Pairing of 16 active protons in orbits of a spherical Nilsson potential: quasi-spin bounds

Above a frozen core, the model keeps five levels (0g7/2, 1d5/2, 0h11/2, 1d3/2, 2s1/2) at ε = 0, 0.6, 2, 3, 3.3 MeV, with room for Ω = 4, 3, 6, 2, 1 time-reversed pairs. All 16 protons are paired (seniority 0). With p_j pairs in level j, and S₊ = Σ S_j₊ creating a pair in any state,
H = 1.2 p₂ + 4 p₃ + 6 p₄ + 6.6 p₅ − G S₊S₋, G = 0.5 MeV.
Bound the lowest energy E in this sector.

Bounds are rounded outwards (lower ones down, upper ones up), and the terms that go into them to the safe side. Gaps come from the printed numbers, unless stated otherwise.

The levels are quasi-spins 2, 3/2, 3, 1, 1/2, with S_j₊S_j₋ = p_j(Ω_j − p_j + 1). The Fermi sea p = (4, 3, 1, 0, 0) gives E ≤ 7.6 − 0.5·(4·1 + 3·1 + 1·6) = 1.1. The total quasi-spin is ≤ 8, so its Casimir gives S₊S₋ ≤ 8·9 = 72 and E ≥ 7.6 − 0.5·72 = −28.4. The state φ that attains 72 fills each level to 1/2, and has energy (1/2)·46.2 − 36 ≤ −12.90.

Cauchy–Schwarz. With weights w = 0.25, 0.2, 0.33, 0.14, 0.08 of sum 1, S₊S₋ ≤ Σ S_j₊S_j₋/w_j, so H ≥ Σ f_j(p_j) with convex f_j:
f₁ = −(0.5/0.25) p(5 − p), increments −8.00, −4.00, 0, 4.00
f₂ = 1.2 p − (0.5/0.2) p(4 − p), increments −6.30, −1.30, 3.70
f₃ = 4 p − (0.5/0.33) p(7 − p), increments −5.09, −2.06, 0.97, 4.00, 7.03, 10.06
f₄ = 6 p − (0.5/0.14) p(3 − p), increments −1.14, 6.00
f₅ = 6.6 p − (0.5/0.08) p(2 − p), increments 0.35
The 8 smallest increments end at 0 (next: 0.35) and give p = (3, 2, 2, 1, 0), so E ≥ −12 − 7.6 − 7.152 − 1.143 + 0 ≥ −27.90.

Schur complement. The state φ draws 8 of 16 places without replacement, so its energy variance is (8·8/15)·[215.88/16 − (46.2/16)²] ≤ 21.994. Orthogonal to φ the quasi-spin is ≤ 7, so S₊S₋ ≤ 7·8 and H ≥ 7.6 − 0.5·56 = −20.4. The lower root of (−12.9 − E)(−20.4 − E) = 21.994 gives E ≥ −22.66.

Barta. No off-diagonal element of H is positive, so E is at least the least local energy Hψ/ψ of any ψ > 0. With the amplitude Π x_j^p_j on each placement of the 8 pairs, Hψ/ψ = Σ 2ε_j p_j − G[8 + (Σ p_j/x_j)(Σ (Ω_j − p_j) x_j)]. For x = 1, 0.933, 0.627, 0.517, 0.489, the five lowest of the 110 fillings p and the highest are
(0, 0, 6, 2, 0): 36 − 0.5·(8 + 13.438·7.288) ≥ −16.97
(0, 0, 5, 2, 1): 38.6 − 0.5·(8 + 13.888·7.426) ≥ −16.97
(0, 0, 6, 1, 1): 36.6 − 0.5·(8 + 13.549·7.316) ≥ −16.97
(4, 0, 4, 0, 0): 16 − 0.5·(8 + 10.38·5.576) ≥ −16.94
(4, 3, 1, 0, 0): 7.6 − 0.5·(8 + 8.8104·4.658) ≥ −16.92
(1, 3, 1, 2, 1): 26.2 − 0.5·(8 + 11.724·6.135) ≥ −13.77
So E ≥ −16.97.

Two-level pieces. Write H as a sum of four pieces, each with one step of the spectrum and a share of G, so that E is at least the sum of their minima. With q pairs above level k, a piece is tridiagonal in q, for two quasi-spins that Perron–Frobenius makes maximal.
k | piece | quasi-spins | q | lowest ≥
1 | 1.2 q − 0.095 S₊S₋ | 2, 6 | 4 to 8 | −0.360
2 | 2.8 q − 0.27 S₊S₋ | 7/2, 9/2 | 1 to 8 | −8.746
3 | 2 q − 0.13 S₊S₋ | 13/2, 3/2 | 0 to 3 | −7.480
4 | 0.6 q − 0.005 S₊S₋ | 15/2, 1/2 | 0 to 1 | −0.323
Piece 1 has diagonal (1, 1.63, 2.64, 4.03, 5.8) and off-diagonal −0.095·(√160, √252, √252, √160). Shifted by 0.360, its pivots are 1.36, 0.928, 0.550, 0.254, 0.47 > 0.
Piece 3 has diagonal (−6.24, −4.76, −2.76, −0.24) and off-diagonal −0.13·(12, 14, 12). Shifted by 7.480, its pivots are 1.24, 0.757, 0.347, 0.22 > 0.
Piece 4 has diagonal (−0.32, 0.28) and off-diagonal −0.005·(8). Shifted by 0.323, its pivots are 0.00300, 0.070 > 0.
Summing all four, E ≥ −16.91.

The projected BCS state (S₁₊ + 0.86 S₂₊ + 0.6 S₃₊ + 0.47 S₄₊ + 0.44 S₅₊)⁸|0⟩/8! has a squared norm of about 73.5, the t⁸ coefficient of (1 + t)⁴ (1 + 0.7396 t)³ (1 + 0.36 t)⁶ (1 + 0.2209 t)² (1 + 0.1936 t). It has ⟨p⟩ ≈ 2.74, 1.84, 2.54, 0.606, 0.274 and, from unrounded values, Σ 2ε_j⟨p_j⟩ ≤ 17.79953 and ⟨S₊S₋⟩ ≥ 66.81209, so E ≤ 17.79953 − 0.5·66.81209 ≤ −15.6065. Barta's least and greatest local energies Hψ/ψ for a converged ψ > 0 (110 components, 20 ms) give −15.6099 ≤ E ≤ −15.6098, with ⟨p⟩ ≈ 2.75, 1.85, 2.53, 0.602, 0.271. That upper bound is a gain of 16.7098 MeV on the sea, of which this projected state misses 0.020%.

The column G = 0.5 gives the gap from each lower bound above to −15.6098, as a share of that gain. The other two use their own gains, and retuned, unrounded bounds.
method | G = 0.125 | G = 0.5 | G = 2 | time
Casimir | 829% | 77% | 14% | <1 ms
Cauchy–Schwarz | 355% | 74% | 55% | 50 ms
Schur | 763% | 42% | 0.54% | <1 ms
Barta | 131% | 8.1% | 0.40% | 40 ms
two-level pieces | 104% | 7.8% | 0.37% | 60 ms